Delsarte–Yudin and Cohn–Woo three-point bounds for 19 particles on the sphere S² with the softened repulsion 1/(r² + 0.2)

N = 19 classical particles lie on the unit sphere in ℝ³, and r is the chord between two. The energy E sums 1/(r² + 0.2) over all 171 pairs, and E₀ is its minimum.

Bounds are rounded outwards (lower ones down, upper ones up). The percentages that pairs and triples leave or close come from the printed bounds.

With t = x·y = 1 − r²/2, a pair has f(t) = 1/(2.2 − 2t). The zonal polynomials of S² are P₁ = t, P₂ = (3t² − 1)/2, P₃ = (5t³ − 3t)/2, P₄ = (35t⁴ − 30t² + 3)/8, P₅ = (63t⁵ − 70t³ + 15t)/8, P₆ = (231t⁶ − 315t⁴ + 105t² − 5)/16, … By the addition theorem, each structure factor S_k = 1 + (2/19) Σ_pairs P_k(t) is a sum of squares. For h = Σ c_k P_k,
E = 180.5 c₀ − 9.5 h(1) + Σ_pairs (f − h) + 9.5 Σ_(k≥1) c_k S_k,
so E₀ ≥ 180.5 c₀ − 9.5 h(1) if h ≤ f and c₁, c₂, … ≥ 0.

Where should h touch f? The uniform moments are ⟨t^j⟩ = 0, 1/3, 0, 1/5, 0, 1/7, 0, … If S₁ to S_m vanished, a particle's 18 partners would have Σ t^j = 19⟨t^j⟩ − 1 = −1, 16/3, −1, 14/5, −1, 12/7, −1, … up to j = m. Rule m, the Gauss or Radau quadrature for these sums, puts w partners at each root t of a polynomial. As f's derivatives are nonnegative, its Hermite interpolant there is an h ≤ f. Each has c_k ≥ 0, and proves E₀ ≥ 9.5 Σ w f. The last column is the rule's own 1 + Σ w P_(m+1)(t), which no real configuration can make negative. All entries are calculated from the unrounded t and w.
m | polynomial | t (w) | f(t) | lower bound | S_(m+1)
1 | 18t + 1 | −1/18 (18) | 0.4327 | 73.9 | −7.9
2 | (t + 1)(51t − 13) | −1 (4.45), 0.255 (13.55) | 0.2381, 0.5916 | 86.2 | −8.1
3 | 45t² + 6t − 13 | −0.608 (8.82), 0.475 (9.18) | 0.2927, 0.7999 | 94.30 | −4.9
4 | (t + 1)(65t² − 14t − 13) | −1 (1.92), −0.352 (8.92), 0.568 (7.16) | 0.2381, 0.3443, 0.9393 | 97.39 | −4.3
5 | 50t³ + 15t² − 24t − 3 | −0.804 (4.6), −0.120 (7.62), 0.624 (5.79) | 0.2626, 0.4100, 1.050 | 98.836 | −1.9
6 | (t + 1)(245t³ + 15t² − 105t − 3) | −1 (0.89), −0.672 (4.98), −0.029 (6.77), 0.639 (5.36) | 0.2381, 0.2822, 0.4431, 1.085 | 99.125 | 0.95
At m = 7, 105t⁴ + 140t³ − 30t² − 60t − 3 has a root outside (−1, 1). Rule 6 has S₈ = 6.8, S₉ = −0.86, S₁₀ = −0.66, S₁₁ = 0.30, S₁₂ = 1.0. Imposing S_k ≥ 0 up to k = 22 gives 99.166.

For an explicit h of degree 5, round the nodes to −0.8, −0.8, −0.1, −0.1, 0.6, 0.6 (doubled where h is tangent). Calculated unrounded and shown to 5 decimals, f's divided differences are
order 0: 0.26316, 0.26316, 0.41667, 0.41667, 1, 1
order 1: 0.1385, 0.2193, 0.34722, 0.83333, 2
order 2: 0.11542, 0.18275, 0.69444, 1.66667
order 3: 0.09618, 0.3655, 1.38889
order 4: 0.19237, 0.73099
order 5: 0.38473
h = 0.26316 + 0.1385(t + 0.8) + 0.11542(t + 0.8)² + 0.09618(t + 0.8)²(t + 0.1) + 0.19237(t + 0.8)²(t + 0.1)² + 0.38473(t + 0.8)²(t + 0.1)²(t − 0.6)
= 0.45374 + 0.39705t + 0.29701t² + 0.40012t³ + 0.65405t⁴ + 0.38473t⁵
= 0.68355 + 0.80201 P₁ + 0.57175 P₂ + 0.33104 P₃ + 0.1495 P₄ + 0.04886 P₅.
Here f − h = (t + 0.8)²(t + 0.1)²(t − 0.6)² f⁽⁶⁾(ξ)/720 ≥ 0, h(1) = 2.5867 and E₀ ≥ 98.80.

Could real particles follow rule 6? Call its shells A, B, C, D. The polynomials ℓ_a = Σ ℓ_ak P_k that are 1 on shell a and 0 on the others are −0.0156 − 0.3281 P₁ − 0.0781 P₂ − 0.7656 P₃, 0.403 − 0.1045 P₁ + 0.9377 P₂ + 1.4453 P₃, 0.2043 − 0.4869 P₁ − 1.6495 P₂ − 0.9584 P₃, 0.4083 + 0.9195 P₁ + 0.7899 P₂ + 0.2787 P₃. Sums of their products would be uniform averages, so a pair in shell c, at t, would carry 19 Σ ℓ_ak ℓ_bk P_k(t)/n_k − ℓ_a(1)δ_bc − ℓ_b(1)δ_ac triangles with the other sides a and b, where n_k = 1, 3, 5, 7 counts harmonics. The table uses the unrounded t and ℓ, and takes each triangle on one of its sides.
ab on c | Gram determinant | count
AA on A | −4 | 0.13
AB on A | −2.795 | −0.293
AC on A | −1.058 | 0.316
AD on A | −0.13 | −0.262
BB on A | −1.806 | 0.689
BC on A | −0.491 | −0.876
BD on A | −0.001 | 5.457
CC on A | −0.003 | 7.138
CD on A | −0.373 | 0.194
DD on A | −1.634 | −0.027
BB on B | −0.961 | −0.317
BC on B | 0.07 | 2.259
BD on B | 0.266 | 1.911
CC on B | 0.546 | 2.239
CD on B | 0.164 | 2.432
DD on B | −0.818 | 0.042
CC on C | 0.998 | 1.48
CD on C | 0.591 | 1.708
DD on C | 0.159 | 1.841
DD on D | 0.297 | 2.001
The count is negative for AB on A, AD on A, BC on A, DD on A and BB on B. The count is positive, although a negative determinant forbids the triangle, for AA on A, AC on A, BB on A, BD on A, CC on A, CD on A and DD on B.

For three distinct particles x, y, z let u = x·y, v = x·z, p = y·z − uv and q = (1 − u²)(1 − v²). The zonal polynomials of the azimuths about x become Q₀ = 1, Q₁ = p, Q₂ = 2p² − q, Q₃ = 4p³ − 3pq, Q₄ = 8p⁴ − 8p²q + q², Q₅ = 16p⁵ − 20p³q + 5pq², … Averaged over triples, M_k[i, j] = 17⟨u^i v^j Q_k⟩ + ⟨u^(i+j) (1 − u²)^k⟩ is positive semidefinite, by the same addition theorem, and the Gram determinant requires q ≥ p². A semidefinite program adds this up to total degree D, and interval arithmetic verifies its bound.
D | moments | nearest shells t (w) with w > 0.06, uncertified | lower bound | seconds
12 | 101 | …, −0.87 (0.7), −0.67 (4.2), −0.16 (3.2), 0.06 (4), 0.64 (5.2) | no gain | 1.1
14 | 146 | …, −0.18 (2.4), 0.03 (4.5), 0.35 (0.3), 0.64 (4.4), 0.69 (0.7) | 99.210 | 3.9
16 | 203 | …, −0.15 (3.3), 0.07 (3.6), 0.51 (0.6), 0.65 (4.6), 0.74 (0.1) | 99.254 | 14

The best of 1000 numerical descents has, numerically, the point group C2v and 7 kinds of site, with t from −0.99 to 0.709. Its verified energy gives 99.254 ≤ E₀ ≤ 99.402. Random positions average 130.15, so the correlation energy (the amount that the upper bound saves) is 30.75. Pairs alone leave 0.77% of the correlation energy. Triples close 0% of that at D = 12, 18.6% at D = 14 and 37.3% at D = 16, leaving 0.48%.

At D = 16 the gain over pairs (uncertified) falls to 23% without M₁, 44% without M₂, 38% without M₃, 84% without M₄ and 78% without M₅. It stays above 95% without any one of q ≥ p² and M₀. These tests don't cover the other constraints. S₁ to S₁₀ are 0, 0.00081, 0, 0.0011, 0, 0.096, 1.7, 4.5, 0.47, 0 in the relaxed optimum (where 0 means under 10⁻⁴) and 2.2×10⁻⁹, 0.0013, 0.0029, 0.013, 0.017, 0.14, 2.1, 3.6, 0.76, 0.16 in the trial. On the trial, the certificate's slack comes from penalized triangles (56%), M₁ (13%), M₀ (9%), M₂ (8%) and smaller terms (14%). No pair's slack can exceed the gap, so interval bounds on it show that a ground state has every r ≥ 0.26.